Two electrons in a triple well, in one dimension

Two electrons (ħ = m = 1) move in the continuum on the whole line, in the potential v(x) = −4 exp(−(x + 2)²) − 4 exp(−x²) − 4.5 exp(−(x − 2)²). They have the softened Coulomb repulsion w(r) = 0.5/√(r² + 0.0625). E is the lowest singlet, and E′ the lowest triplet.

Bounds, including those on v and orbital energies, are rounded outwards (lower ones down, upper ones up). Gaps come from the printed numbers.

Cutting the line at ±6 with Neumann conditions can only lower E, and v ≥ −0.001 outside. With one or two electrons out there, their repulsion dropped and the rest bounded as below, the energy is at least −3.612 − 0.001 = −3.613 or −2 × 0.001 = −0.002. So a lower bound for |x| < 6 holds on the whole line, up to −3.613.

Inside the cuts, orbitals 1 to 4 have energies of at least −3.612, −3.256, −2.786, −1.662. Dropping w gives E ≥ −2 × 3.612 = −7.224.

A preliminary trial state gives E ≤ −6.73. Bazley's inequality w ≥ P[P(w + c)⁻¹P]⁻¹P − c holds for any projection P and shift c > 0. If P keeps the orbital products with energy under the cutoff −6.73 + c, all others stay at or above −6.73, and a finite matrix gives the bound. For the orbitals (1,1) alone, ⟨w⟩ ≈ 0.692 would become 1/0.9844 − 0.5 ≈ 0.516 at c = 0.5. The cutoff −6.23 keeps (1,1), (1,2), (1,3) and (2,2), where 1/(w + 0.5) ≈ [[0.984, −0.142, 0.063, −0.192], [−0.142, 1.010, −0.261, 0.097], [0.063, −0.261, 1.131, −0.143], [−0.192, 0.097, −0.143, 1.132]]. From unrounded entries and orbital energies, H becomes [[−6.6537, 0.1319, −0.0080, 0.1692], [0.1319, −6.2929, 0.2355, −0.0403], [−0.0080, 0.2355, −5.9457, 0.0986], [0.1692, −0.0403, 0.0986, −6.0825]], which gives −6.757. The best trial state's main configurations in the first eight orbitals have these uncertified weights.
orbitals | energy | in that matrix's lowest state | in the best trial state
(1,1) | −2 × 3.612 = −7.224 | 0.7893 | 0.7232
(1,2) | −3.612 − 3.256 = −6.868 | 0.1207 | 0.1472
(2,2) | −2 × 3.256 = −6.512 | 0.0699 | 0.0883
(1,3) | −3.612 − 2.786 = −6.398 | 0.0201 | 0.0307
(2,3) | −3.256 − 2.786 = −6.042 | left out | 0.0052
(3,3) | −2 × 2.786 = −5.572 | left out | 0.0028
(1,4) | −3.612 − 1.662 = −5.274 | left out | 0.0014
all others | – | under 0.0005 | 0.0012

Rayleigh–Ritz with walls at ±6 gives upper bounds, and gaps are relative to w's effect, 0.488.
c | cutoff | Neumann states | lower | upper | gap | time
0.5 | −6.23 | 4 | −6.757 | −6.718 | 8.0% | 20 ms
3 | −3.73 | 12 | −6.7385 | −6.7328 | 1.2% | 20 ms
5 | −1.73 | 31 | −6.7371 | −6.7350 | 0.43% | 30 ms
10 | 3.27 | 91 | −6.73632 | −6.73570 | 0.13% | 30 ms
30 | 23.27 | 332 | −6.736081 | −6.736030 | 0.010% | 0.099 s
So −6.736081 ≤ E ≤ −6.736030. Removing one electron leaves one electron in [−3.61108, −3.61107], costing 3.124950 to 3.125011.

The same method encloses the other state.
state | bound without w (inside the cuts) | main orbitals and weight | lower | upper | minus E
lowest triplet | −6.868 | (1,2), 98% | −6.6458166 | −6.6458114 | [0.0902134, 0.0902696]

Other repulsions give:
w | E | E′ − E
0.05/√(r² + 0.0625) | [−7.15522, −7.15520] | [0.31204, 0.31208]
0.125/√(r² + 0.0625) | [−7.06340, −7.06337] | [0.25465, 0.25469]
0.25/√(r² + 0.0625) | [−6.93240, −6.93236] | [0.17959, 0.17964]
0.75/√(r² + 0.0625) | [−6.59263, −6.59258] | [0.04796, 0.04802]